An electron and a repulsive charge in a spherical cavity with a Robin wall: local-energy bounds

In effective atomic units, H = −½∇² + 1/r acts in the 3D continuum region r < 3, with ∂ψ/∂r = −0.25ψ at r = 3. Bound E, the lowest level with ℓ = 1, from both sides. Levels are counted within that sector.

Bounds, including intermediate ones, are rounded outwards (lower ones down, upper ones up). Gaps and shortfalls come from the printed numbers.

Since 1/r ≥ 1/3, and the lowest level without it is at least 0.3788, E ≥ 0.7121.

Put r = 3x and write the radial function as r f(x). On 0 < x < 1,
  Hf = [−x f″ − 4f′ + 6f]/(18x).
The boundary condition is f′(1) = −(7/4)f(1). If f > 0 inside, E lies between the extremes of the local energy e = Hf/f (Barta). For e to stay finite, f needs f′(0) = (3/2)f(0) (the cusp).

For f = a₀ + a₁x + a₂x² that means 3a₀ − 2a₁ = 0 and 7a₀ + 11a₁ + 15a₂ = 0, so f = 30 + 45x − 47x². Then e = (370 − 141x)/(270 + 405x − 423x²), which is least near x = 0.69 and greatest at x = 0, so 0.783 ≤ E ≤ 37/27.

Degree 4 allows:
  f = 4 + 6x − 2x² − 7x³ + 3x⁴,
  f′ = 6 − 4x − 21x² + 12x³,
  f″ = −4 − 42x + 36x²,
  18x·Hf = 56x + 114x² − 126x³ + 18x⁴,
  e = (28 + 57x − 63x² + 9x³)/(36 + 54x − 18x² − 63x³ + 27x⁴).
Expand both polynomials in x^j(1 − x)^(4 − j):
j | numerator | denominator | ratio
0 | 28 | 36 | 0.7778
1 | 169 | 198 | 0.8535
2 | 276 | 360 | 0.7667
3 | 166 | 207 | 0.8019
4 | 31 | 36 | 0.8611
The denominators are positive, so f has no other zero and e is a weighted mean of the ratios. Rows 2 and 4, rounded outwards, prove 0.7666 ≤ E ≤ 0.8612.

Degree 6 does better:
  f = 66 + 99x − 38x² − 95x³ − 5x⁴ + 52x⁵ − 15x⁶,
  f′ = 99 − 76x − 285x² − 20x³ + 260x⁴ − 90x⁵,
  f″ = −76 − 570x − 60x² + 1040x³ − 450x⁴,
  18x·Hf = 974x + 1482x² − 430x³ − 2110x⁴ + 1122x⁵ − 90x⁶,
  e = (487 + 741x − 215x² − 1055x³ + 561x⁴ − 45x⁵)/(594 + 891x − 342x² − 855x³ − 45x⁴ + 468x⁵ − 135x⁶).
Expand both polynomials in x^j(1 − x)^(6 − j):
j | numerator | denominator | ratio
0 | 487 | 594 | 0.81987
1 | 3663 | 4455 | 0.82222
2 | 10795 | 13023 | 0.82892
3 | 15235 | 18567 | 0.82054
4 | 10821 | 13158 | 0.82239
5 | 3679 | 4464 | 0.82415
6 | 474 | 576 | 0.82292
Rows 0 and 2, rounded outwards, prove 0.81986 ≤ E ≤ 0.82892. Subdivision sharpens that to 0.81986 ≤ E ≤ 0.82404, with e least at x = 0.

The next level in the sector is Δ ≈ 1.92 higher. Polynomials fitted to flatten e about a numerical solution's energy, checked exactly, give:
degree | lower | upper | gap/Δ | seconds
4 | 0.807 | 0.839 | 0.017 | 0.008
6 | 0.82281 | 0.82352 | 3.7e-4 | 0.01
8 | 0.823154 | 0.823165 | 5.7e-6 | 0.01
10 | 0.823159629 | 0.823159727 | 5.1e-8 | 0.03

At E ≈ 0.82316 the eigenfunction's series begins 1 + 1.5x − 0.582x² − 1.43x³ + 0.00168x⁴ + 0.529x⁵, and f/66 begins 1 + 1.5x − 0.576x² − 1.44x³ − 0.0758x⁴ + 0.788x⁵. The printed f of degree 6 has ⟨r⟩ ≈ 2.403, against 2.403 for the eigenfunction (both uncertified). Its bounds are 0.0022 Δ apart, while its mean energy is only 2.9e-9 Δ above E (from unrounded values). The comparison bound falls short of the best upper bound by 0.058 Δ (potential's minimum).

Local-energy bounds on the same level as the outer wall moves:
outer wall's r | lower | upper
2.1 | 1.3273 | 1.3274
2.7 | 0.9453 | 0.9454
3 | 0.8231 | 0.8232
3.9 | 0.5883 | 0.5884